How low can the lattice energy of rigid-ion ZrOTe be, over all crystal structures?

Ions are modelled as classical hard spheres with central point charges: Zr⁴⁺ of radius 0.75 Å, O²⁻ of radius 1.4 Å and Te²⁻ of radius 2.2 Å. Two ions that don't overlap have the energy Z_i Z_j/r, with r in Å, so the unit is e²/(4πε₀ Å), about 14.4 eV. The radii only define a model, which needn't reproduce a real compound. Bound E₀, the infimum of the Ewald energy per formula unit over all periodic arrangements with the composition ZrOTe, at any density and with any cell.

Bounds are rounded outwards (lower ones down, upper ones up), and the separate crystals' energies up. Gaps come from the printed bounds, as does the final percentage saved, which is rounded up.

Onsager spreads each charge over its ion's surface. By Newton's theorem no pair energy changes, and the total with the self-energies Z²/(2R) is a nonnegative field energy. So E₀ ≥ −(16/0.75 + 4/1.4 + 4/2.2)/2 ≈ −(21.3333 + 2.8571 + 1.8182)/2 ≥ −13.01. Shells of like sign may overlap, since that only lowers their repulsion. So the cations' shells can grow by δ if the anions' shrink by δ. The best δ solves 16/(0.75 + δ)² = 4/(1.4 − δ)² + 4/(2.2 − δ)², and δ = 0.63 gives E₀ ≥ −(16/1.38 + 4/0.77 + 4/1.57)/2 ≈ −(11.5942 + 5.1948 + 2.5478)/2 ≥ −9.67.

The contact distances are Zr–Zr 1.5, Zr–O 2.15, Zr–Te 2.95, O–O 2.8, O–Te 3.6, Te–Te 4.4, and the radius ratios are 0.54 and 0.34. Each structure type (or its antitype) below has its free parameters tuned within a range and is shrunk until ions touch. Only the nearest shells are listed.
type | O around Zr | Te around Zr | touching, to 0.5% | volume (Å³) | E, at most
PbFCl (c/a = 2) | 4 at 2.52, 8 at 5.07 | 4 at 3.51, 1 at 4.07 | O–Te, Te–Te | 85.5 | −6.756
half-Heusler | 4 at 3.12, 12 at 5.97 | 4 at 3.12, 12 at 5.97 | O–Te | 93.3 | −6.464
The first is P4/nmm (origin choice 1) with a = 4.403 and c/a = 2.003, Zr at (0, 1/2, 0.138), O at (0, 0, 0), Te at (0, 1/2, 0.677). Separate crystals, (1/2) ZrO₂ (rutile type, −8.927 each) + (1/2) ZrTe₂ (rutile type, −6.116 each), give −7.521, which is lower.
The PbFCl type lies 2.914 above the better smearing bound. No shells overlap in it, so all of that is field energy.

More generally, replace each pair energy by a smooth h_ij(r) that is no larger beyond contact. If the matrix of Fourier transforms ĥ_ij(k) is positive semidefinite, the sum of h over all pairs and self-pairs is a sum of squares over k, so E₀ ≥ −[h_ZrZr(0) + h_OO(0) + h_TeTe(0)]/2. A semidefinite program takes h_ij as a Gaussian-smoothed pair energy plus a polynomial in r² times a Gaussian, and interval arithmetic verifies it. Its dual is the relaxed optimum, a set of neighbour shells (uncertified, and counted only above 0.02 neighbours) that no crystal need have. Gaps are relative to the best lattice energy found.
method | O touching Zr | Te touching Zr | h_ZrZr(0), h_OO(0), h_TeTe(0) | lower bound | gap | seconds (per Gaussian width)
ionic radii | – | – | 21.333, 2.857, 1.818 | −13.01 | 73% | –
shifted radii | – | – | 11.594, 5.195, 2.548 | −9.67 | 29% | –
degree 3 | 4.78 | 3.4 | 8.967, 5.406, 2.626 | −8.500 | 13% | 1.4
degree 7 | 3.93 | 2.71 | 8.6113, 5.1882, 2.5551 | −8.178 | 8.7% | 1.9
degree 15 | 3.85 | 2.61 | 8.6533, 5.1164, 2.5193 | −8.145 | 8.3% | 3.3
degree 23 | 3.85 | 2.61 | 8.652, 5.116, 2.519 | −8.144 | 8.3% | 6.4
So −8.144 ≤ E₀ ≤ −7.521.

nearest shells | relaxed optimum | PbFCl type
Zr around Zr | 10.8 at 4.07, 4.15 at 5.15 | 4 at 3.95, 4 at 4.40
O around Zr | 3.85 at 2.15, 11.3 at 4.11 | 4 at 2.52, 8 at 5.07
Te around Zr | 2.61 at 2.95, 5.59 at 4.94 | 4 at 3.51, 1 at 4.07
O around O | 8.78 at 2.80, 10.8 at 4.30 | 4 at 3.11, 4 at 4.40
Te around O | 6.67 at 3.60, 3.92 at 5.15 | 4 at 3.60, 8 at 5.69
Te around Te | 7.09 at 6.00, 5.99 at 8.45 | 8 at 4.40–4.41, 4 at 6.23
Without the hard cores between like charges, the bound falls to −8.71, and the optimum has O–O pairs at 2.04 and O–Te pairs at 3.04.

So forming ZrOTe from the separate crystals above can save at most 8.3% of their lattice energy.